A lower bound worked in full for 1,2-dioxetanedione (C₂O₄) with C1–C2 at 1.9 Å, (4e, 4o)

The model geometry is planar C2v, with these bond lengths in Å: C1–O1, C2–O4 1.17; C1–O2, C2–O3 1.39; C1–C2 1.55; O2–O3 1.42. Angle: O1–C1–C2 142°. From there C1–C2 is set to 1.9 Å, with the other exactly given coordinates fixed. H is the Coulomb Hamiltonian of 4 electrons in the 4 natural orbitals of a ¹A₁ CASSCF/6-31G solution, with 20 inner orbitals (9 a₁, 1 a₂, 2 b₁, 8 b₂) kept full.

Orbitals (C2v labels; main atomic weights):
1 (a₂): π(C1–O1, C2–O4); O1/O4 2p 72%, C 2p 26%
2 (a₁): σ(C1–C2); C 2p 57%, C 2s 30%
3 (b₂): σ*(C1–C2); C 2p 48%, C 2s 33%
4 (a₂): π*(C–O, C–C); C 2p 63%, O1/O4 2p 27%

With E_pq = Σ_σ a†_pσ a_qσ, and leaving out the constant energy of the nuclei and inner orbitals, H = Σ h_pq E_pq + ½ Σ (pq|rs)(E_pq E_rs − δ_qr E_ps). The integrals below, rounded to whole millihartrees (mEh), define this finite model, whose lower bounds say nothing about the continuum. Those not related to them by permutation symmetry are zero.
h₁₁ = −1613, h₂₂ = −1735, h₃₃ = −1348, h₄₄ = −1104, h₁₄ = −40
(11|11) = 386, (22|22) = 531, (33|33) = 540, (44|44) = 399, (11|22) = 310, (11|33) = 329, (11|44) = 371, (22|33) = 520, (22|44) = 373, (33|44) = 394
(12|12) = 6, (13|13) = 9, (14|14) = 91, (23|23) = 155, (24|24) = 15, (34|34) = 24
(11|14) = −60, (12|24) = 7, (13|34) = 12, (14|22) = 55, (14|33) = 53, (14|44) = −14

Enclose its lowest singlet energy E by a trial state and a certificate short enough to check.

Energy bounds are rounded outwards (lower ones down, upper ones up), and floors on eigenvalues and the certificate's constant are rounded down. Gaps come from the printed energies.

The determinant Φ with occupations |2200⟩ has E₀ = 2h₁₁ + 2h₂₂ + (11|11) + (22|22) + 4(11|22) − 2(12|12) = −4551. These orthogonal functions have its spin:
E₃₂²Φ/2, with coupling to Φ (23|23) = 155, lies −2h₂₂ + 2h₃₃ − (22|22) + (33|33) − 4(11|22) + 4(11|33) + 2(12|12) − 2(13|13) = 853 above it
E₄₁²Φ/2, with coupling to Φ (14|14) = 91, lies −2h₁₁ + 2h₄₄ − (11|11) + (44|44) − 4(11|22) + 4(22|44) + 2(12|12) − 2(24|24) = 1265 above it
On Φ and these, H − E₀ has the lower triangle [0; 155, 853; 91, 0, 1265]. The coefficients 1, −0.17, −0.07 give E ≤ −4551 − 34.5898/1.0338 ≤ −4584.45. Full CI, which is numerically exact, gives E ≤ −4584.926, so the correlation energy E₀ − E is 33.926 mEh.

On 4 electrons, H is a sum over pairs of K = (h + h′)/3 + v, where h and h′ act on the pair's two electrons and v is their repulsion. A singlet has on average 3 singlet and 3 triplet pairs. Each costs at least K's lowest eigenvalue for its spin (the D condition). The normalized pair 11 has 2×(−1613)/3 + 386 = −689.3, and 12 has (−1613 − 1735)/3 + 310 ± 6. Here are K's blocks, as rounded lower triangles, each with a floor on its eigenvalues that was proved by exact elimination.
Singlet 11, 14, 22, 33, 44: [−689.3; −103.7, −443.7; 6.0, 9.9, −625.7; 9.0, 17.0, 155.0, −358.7; 91.0, −38.7, 15.0, 24.0, −337.0] ≥ −741.0
Singlet 12, 24: [−800.0; 48.7, −558.3] ≥ −809.5
Singlet 13, 34: [−649.0; 51.7, −399.3] ≥ −659.3
Singlet 23: at least −352.7
Triplet 12, 24: [−812.0; −34.7, −588.3] ≥ −817.3
Triplet 13, 34: [−667.0; −27.7, −447.3] ≥ −670.5
Triplet 14: at least −625.7
Triplet 23: at least −662.7
So E ≥ −3×809.5 − 3×817.3 = −4880.4, a gap of 871% of the correlation energy.

Holes give the Q condition. The full shell has the Fock elements F₁₁ = −1613 + 386 + 2×310 − 6 + 2×329 − 9 + 2×371 − 91 = 687, F₂₂ = −1735 + 531 + 2×310 − 6 + 2×520 − 155 + 2×373 − 15 = 1026, F₃₃ = −1348 + 540 + 2×329 − 9 + 2×520 − 155 + 2×394 − 24 = 1490, F₄₄ = −1104 + 399 + 2×371 − 91 + 2×373 − 15 + 2×394 − 24 = 1441 and F₁₄ = 83, and the energy tr(h + F) = −1156. Its 4 holes have −F for h and the same repulsion, and form 3 singlet and 3 triplet pairs.
Singlet 11, 14, 22, 33, 44: [−72.0; −124.0, −247.3; 6.0, 9.9, −153.0; 9.0, 17.0, 155.0, −453.3; 91.0, −58.9, 15.0, 24.0, −561.7] ≥ −587.5
Singlet 12, 24: [−255.0; 34.3, −434.3] ≥ −440.7
Singlet 13, 34: [−387.7; 37.3, −559.0] ≥ −566.8
Singlet 23: at least −163.7
Triplet 12, 24: [−267.0; −20.3, −464.3] ≥ −466.5
Triplet 13, 34: [−405.7; −13.3, −607.0] ≥ −607.9
Triplet 14: at least −429.4
Triplet 23: at least −473.7
So E ≥ −1156 − 3×587.5 − 3×607.9 = −4742.2, a gap of 464%.

Subtracting squares first does better. Let γ_pq = ⟨E_pq⟩ and Γ_pq,rs = Σ_στ ⟨a†_pσ a†_qτ a_sτ a_rσ⟩ = Γ_qp,sr = Γ_rs,pq in a real state, so that ⟨H⟩ = Σ h_pq γ_pq + ½ Σ (pr|qs) Γ_pq,rs. ‖B‖² is ⟨B†B⟩ summed over any spin components, P†_pq = a†_p↑a†_q↓ + a†_q↑a†_p↓ (one term if p = q), and σ_pq = a†_p σ a_q with Pauli's matrices.
s₁ = ‖P†₂₂ + 0.18P†₃₃ + 0.03P†₄₄ + 0.01P†₁₁‖² = 1.0334 − 0.0001γ₁₁ − γ₂₂ − 0.0324γ₃₃ − 0.0009γ₄₄ + 0.00005Γ₁₁,₁₁ + 0.5Γ₂₂,₂₂ + 0.0162Γ₃₃,₃₃ + 0.00045Γ₄₄,₄₄ + 0.01Γ₁₁,₂₂ + 0.0018Γ₁₁,₃₃ + 0.0003Γ₁₁,₄₄ + 0.18Γ₂₂,₃₃ + 0.03Γ₂₂,₄₄ + 0.0054Γ₃₃,₄₄
s₂ = ‖P†₁₄ − 0.63P†₁₁ − 0.04P†₄₄‖² = 2.3985 − 1.3969γ₁₁ − 1.0016γ₄₄ + 1.34γ₁₄ + 0.19845Γ₁₁,₁₁ + Γ₁₄,₁₄ + Γ₁₄,₄₁ + 0.0008Γ₄₄,₄₄ − 1.26Γ₁₁,₁₄ + 0.0252Γ₁₁,₄₄ − 0.08Γ₁₄,₄₄
s₃ = ‖σ₂₂ − 0.08σ₁₄‖² = 3γ₂₂ + 0.0192γ₄₄ − 0.0128Γ₁₄,₁₄ − 0.0064Γ₁₄,₄₁ − 3Γ₂₂,₂₂ + 0.32Γ₁₂,₂₄ + 0.16Γ₁₂,₄₂
s₄ = ‖σ₁₄ − 0.08σ₃₃ − 0.07σ₄₁‖² = 0.0147γ₁₁ + 0.0192γ₃₃ + 3γ₄₄ − 2.0098Γ₁₄,₁₄ − 1.0049Γ₁₄,₄₁ − 0.0192Γ₃₃,₃₃ + 0.42Γ₁₁,₄₄ + 0.2976Γ₁₃,₃₄ + 0.1488Γ₁₃,₄₃
s₅ = ‖σ₃₃ + 0.08σ₁₄ − 0.01σ₄₁‖² = 0.0003γ₁₁ + 3γ₃₃ + 0.0192γ₄₄ − 0.013Γ₁₄,₁₄ − 0.0065Γ₁₄,₄₁ − 3Γ₃₃,₃₃ + 0.0048Γ₁₁,₄₄ − 0.28Γ₁₃,₃₄ − 0.14Γ₁₃,₄₃
s₆ = ‖P†₁₁ + 0.07P†₄₄ − 0.02P†₂₂ + 0.01P†₃₃‖² = 1.0054 − γ₁₁ − 0.0004γ₂₂ − 0.0001γ₃₃ − 0.0049γ₄₄ + 0.5Γ₁₁,₁₁ + 0.0002Γ₂₂,₂₂ + 0.00005Γ₃₃,₃₃ + 0.00245Γ₄₄,₄₄ − 0.02Γ₁₁,₂₂ + 0.01Γ₁₁,₃₃ + 0.07Γ₁₁,₄₄ − 0.0002Γ₂₂,₃₃ − 0.0014Γ₂₂,₄₄ + 0.0007Γ₃₃,₄₄

In ⟨H⟩ − 374s₁ − 168.3s₂ − 36.8s₃ − 182.5s₄ − 59.7s₅ − 45s₆, these coefficients change:
constant: −1.0334×374 − 2.3985×168.3 − 1.0054×45 ≥ −835.41
γ₁₁: −1613 + 0.0001×374 + 1.3969×168.3 − 0.0147×182.5 − 0.0003×59.7 + 45 ≈ −1335.56
γ₂₂: −1735 + 374 − 3×36.8 + 0.0004×45 ≈ −1471.38
γ₃₃: −1348 + 0.0324×374 − 0.0192×182.5 − 3×59.7 + 0.0001×45 ≈ −1518.48
γ₄₄: −1104 + 0.0009×374 + 1.0016×168.3 − 0.0192×36.8 − 3×182.5 − 0.0192×59.7 + 0.0049×45 ≈ −1484.23
γ₁₄: −80 − 1.34×168.3 ≈ −305.52
Γ₁₁,₁₁: 193 − 0.00005×374 − 0.19845×168.3 − 0.5×45 ≈ 137.08
Γ₁₄,₁₄: 371 − 168.3 + 0.0128×36.8 + 2.0098×182.5 + 0.013×59.7 ≈ 570.74
Γ₁₄,₄₁: 91 − 168.3 + 0.0064×36.8 + 1.0049×182.5 + 0.0065×59.7 ≈ 106.72
Γ₂₂,₂₂: 265.5 − 0.5×374 + 3×36.8 − 0.0002×45 ≈ 188.89
Γ₃₃,₃₃: 270 − 0.0162×374 + 0.0192×182.5 + 3×59.7 − 0.00005×45 ≈ 446.54
Γ₄₄,₄₄: 199.5 − 0.00045×374 − 0.0008×168.3 − 0.00245×45 ≈ 199.09
Γ₁₁,₁₄: −120 + 1.26×168.3 ≈ 92.06
Γ₁₁,₂₂: 6 − 0.01×374 + 0.02×45 = 3.16
Γ₁₁,₃₃: 9 − 0.0018×374 − 0.01×45 ≈ 7.88
Γ₁₁,₄₄: 91 − 0.0003×374 − 0.0252×168.3 − 0.42×182.5 − 0.0048×59.7 − 0.07×45 ≈ 6.56
Γ₁₂,₂₄: 14 − 0.32×36.8 ≈ 2.22
Γ₁₂,₄₂: 110 − 0.16×36.8 ≈ 104.11
Γ₁₃,₃₄: 24 − 0.2976×182.5 + 0.28×59.7 ≈ −13.6
Γ₁₃,₄₃: 106 − 0.1488×182.5 + 0.14×59.7 ≈ 87.2
Γ₁₄,₄₄: −28 + 0.08×168.3 ≈ −14.54
Γ₂₂,₃₃: 155 − 0.18×374 + 0.0002×45 ≈ 87.69
Γ₂₂,₄₄: 15 − 0.03×374 + 0.0014×45 ≈ 3.84
Γ₃₃,₄₄: 24 − 0.0054×374 − 0.0007×45 ≈ 21.95
Sharing each, unrounded, among its equal moments gives new integrals, and a new K.
Singlet 11, 14, 22, 33, 44: [−616.21; −6.92, −262.48; 3.16, 9.90, −603.14; 7.88, 16.97, 87.69, −119.24; 6.56, −82.29, 3.84, 21.95, −591.31] ≥ −619.99
Singlet 12, 24: [−619.65; 2.25, −597.20] ≥ −619.88
Singlet 13, 34: [−613.35; −14.12, −582.90] ≥ −618.89
Singlet 23: at least −321.63
Triplet 12, 24: [−631.65; −0.02, −627.20] ≥ −631.66
Triplet 13, 34: [−631.35; 0.52, −630.90] ≥ −631.70
Triplet 14: at least −475.92
Triplet 23: at least −631.63
So E ≥ −835.41 − 3×619.99 − 3×631.70 = −4590.48, a gap of 16%, and with the short trial state −4590.48 ≤ E ≤ −4584.45.

What each square buys, with the weights optimized afresh each time:
square | E ≥ with those up to it | E ≥ with all but it
s₁ | −4682.5 | −4631.2
s₂ | −4669.8 | −4657.5
s₃ | −4619.8 | −4621.9
s₄ | −4599.3 | −4604.7
s₅ | −4592.5 | −4599.3
s₆ | −4590.3 | −4592.5

A semidefinite program over all squares of aa, a†a† and a†a (DQG) certifies −4584.992 (a gap of 0.19%, in 0.02 s). Adding T1 and T2′, the sums of two squares of cubic operators whose three-electron terms cancel, gives −4584.927 (exact but for rounding).